Quantum Max Cut on a graph with 7 vertices and 14 edges

On 7 qubits, hᵢⱼ = (1 − SWAPᵢⱼ)/2 projects on a singlet. Bound the top eigenvalue λ of Σ hᵢⱼ over the 14 edges 1–2, 1–3, 1–4, 2–3, 2–4, 3–4, 3–6, 3–7, 4–5, 4–6, 4–7, 5–6, 5–7, 6–7.

Bounds are rounded outwards (lower ones down, upper ones up). Percentages come from the printed bounds, and the share of λ that the matching achieves is rounded down.

Any state's score bounds λ from below. A maximum cut, {1,2,6,7} | {3,4,5}, misses 1–2, 3–4, 4–5, 6–7, and scores 10/2 as a product state. Singlets on the matching 1–3, 4–5, 6–7 leave 1/4 on the other edges, and score 3 + 11/4 = 5.75.

From above, a star of d edges has Σh ≤ (d+1)/2, so the positive parts of 2⟨h⟩ − 1 form a fractional matching. Its dual, yᵢ + yⱼ ≥ 1 with y = 1/2 on every vertex, gives λ ≤ (14 + 3.5)/2 = 8.75.

Squares of Hermitian operators are nonnegative, and expand by h² = h and {hᵢⱼ, hᵢₖ} = (hᵢⱼ + hᵢₖ − hⱼₖ)/2. Images are under the 4 symmetries generated by (6 7) and (1 2).
  (10 − 5(h₁₃ + h₂₃) − 4h₃₄ − 3(h₃₆ + h₃₇))² = 100 − 37.5(h₁₃ + h₂₃) − 32h₃₄ − 25.5(h₃₆ + h₃₇) − 12.5h₁₂ − 10(h₁₄ + h₂₄) − 7.5(h₁₆ + h₁₇ + h₂₆ + h₂₇) − 6(h₄₆ + h₄₇) − 4.5h₆₇, weight 7
  (4 − (h₁₄ + h₂₄) − 2(h₄₅ + h₄₆ + h₄₇))² = 16 − 3.5(h₁₄ + h₂₄) − 6(h₄₅ + h₄₆ + h₄₇) − 0.5h₁₂ − (h₁₅ + h₁₆ + h₁₇ + h₂₅ + h₂₆ + h₂₇) − 2(h₅₆ + h₅₇ + h₆₇), weight 7
  (8 − 5(h₄₅ + h₅₆ + h₅₇))² = 64 − 30(h₄₅ + h₅₆ + h₅₇) − 12.5(h₄₆ + h₄₇ + h₆₇), weight 4
  (8 − 3h₃₆ − 4(h₄₆ + h₅₆) − 5h₆₇)² = 64 − 19.5h₃₆ − 24(h₄₆ + h₅₆) − 27.5h₆₇ − 6(h₃₄ + h₃₅) − 7.5h₃₇ − 8h₄₅ − 10(h₄₇ + h₅₇), weight 3, 2 images
  (3 − 2(h₁₂ + h₁₄ + h₂₄))² = 9 − 6(h₁₂ + h₁₄ + h₂₄), weight 28
  (3 − 2(h₄₅ + h₄₆ + h₅₆))² = 9 − 6(h₄₅ + h₄₆ + h₅₆), weight 4, 2 images
The weighted sum is ≥ 0, with constant 7×100 + 7×16 + 4×64 + 2×3×64 + 28×9 + 2×4×9 = 1776. Dropping non-edges, each coefficient of −h should reach 260:
  1–2: 7×12.5 + 7×0.5 + 28×6 = 259, short by 1
  1–3, 2–3: 7×37.5 = 262.5
  1–4, 2–4: 7×10 + 7×3.5 + 28×6 = 262.5
  3–4: 7×32 + 2×3×6 = 260
  3–6, 3–7: 7×25.5 + 3×19.5 + 3×7.5 = 259.5, short by 0.5 each
  4–5: 7×6 + 4×30 + 2×3×8 + 2×4×6 = 258, short by 2
  4–6, 4–7: 2×7×6 + 4×12.5 + 3×24 + 3×10 + 4×6 = 260
  5–6, 5–7: 7×2 + 4×30 + 3×24 + 3×10 + 4×6 = 260
  6–7: 7×4.5 + 7×2 + 4×12.5 + 2×3×27.5 = 260.5
Since h ≤ 1, λ ≤ (1776 + 4)/260 < 6.8462.

Diagonalization certifies 6.42976 ≤ λ ≤ 6.42977. Measured from the lower end, the stars are 36% off and these squares 6.5%. At level k of a hierarchy, a semidefinite program finds the best sum of squares of degree-k polynomials in Paulis or swaps:
  Pauli level 1 (12 moments): λ ≤ 8.0001, 24% off
  swap level 1 (53 moments): λ ≤ 6.4948, 1.0% off
  Pauli level 2 (53 moments): λ ≤ 6.4470, 0.27% off
  swap level 2 (89 moments, 0.5 s): λ ≤ 6.42977, <0.001% off

Uncertified ⟨h⟩ at swap level 1 (in brackets, the top eigenstate), for one edge of each symmetry class: 0.22 (0.00) on 1–2, 0.57 (0.63) on 1–3, 0.61 (0.68) on 1–4, 0.02 (0.004) on 3–4, 0.61 (0.60) on 3–6, 0.11 (0.07) on 4–5, 0.54 (0.53) on 4–6, 0.73 (0.74) on 5–6, 0.03 (0.00) on 6–7. The relaxation puts 7.605 on the 21 pairs within {1…7}, where a total spin ≥ 1/2 allows (7 − 1)(7 + 3)/8 = 7.5. That constraint alone gives 6.4618, closing 51% of the gap.

Total spin 7/2 scores 0. For each lower total spin S, the top eigenvalue, and its bound from swap level 1 with ⟨hS²⟩ = S(S+1)⟨h⟩ imposed:
  S = 5/2, irrep [6,1], dimension 7 − 1 = 6: 3.5; bound 3.501
  S = 3/2, irrep [5,2], dimension 21 − 7 = 14: x/2 ≈ 5.618, where x² − 18x + 76 = 0; bound 5.619
  S = 1/2, irrep [4,3], dimension 35 − 21 = 14: x/2 ≈ 6.430, where x³ − 28x² + 251x − 724 = 0; bound 6.449
Only S = 1/2 has a bound reaching λ.

By the printed squares alone, the matching achieves 5.75/6.8462 ≥ 83.9% of λ.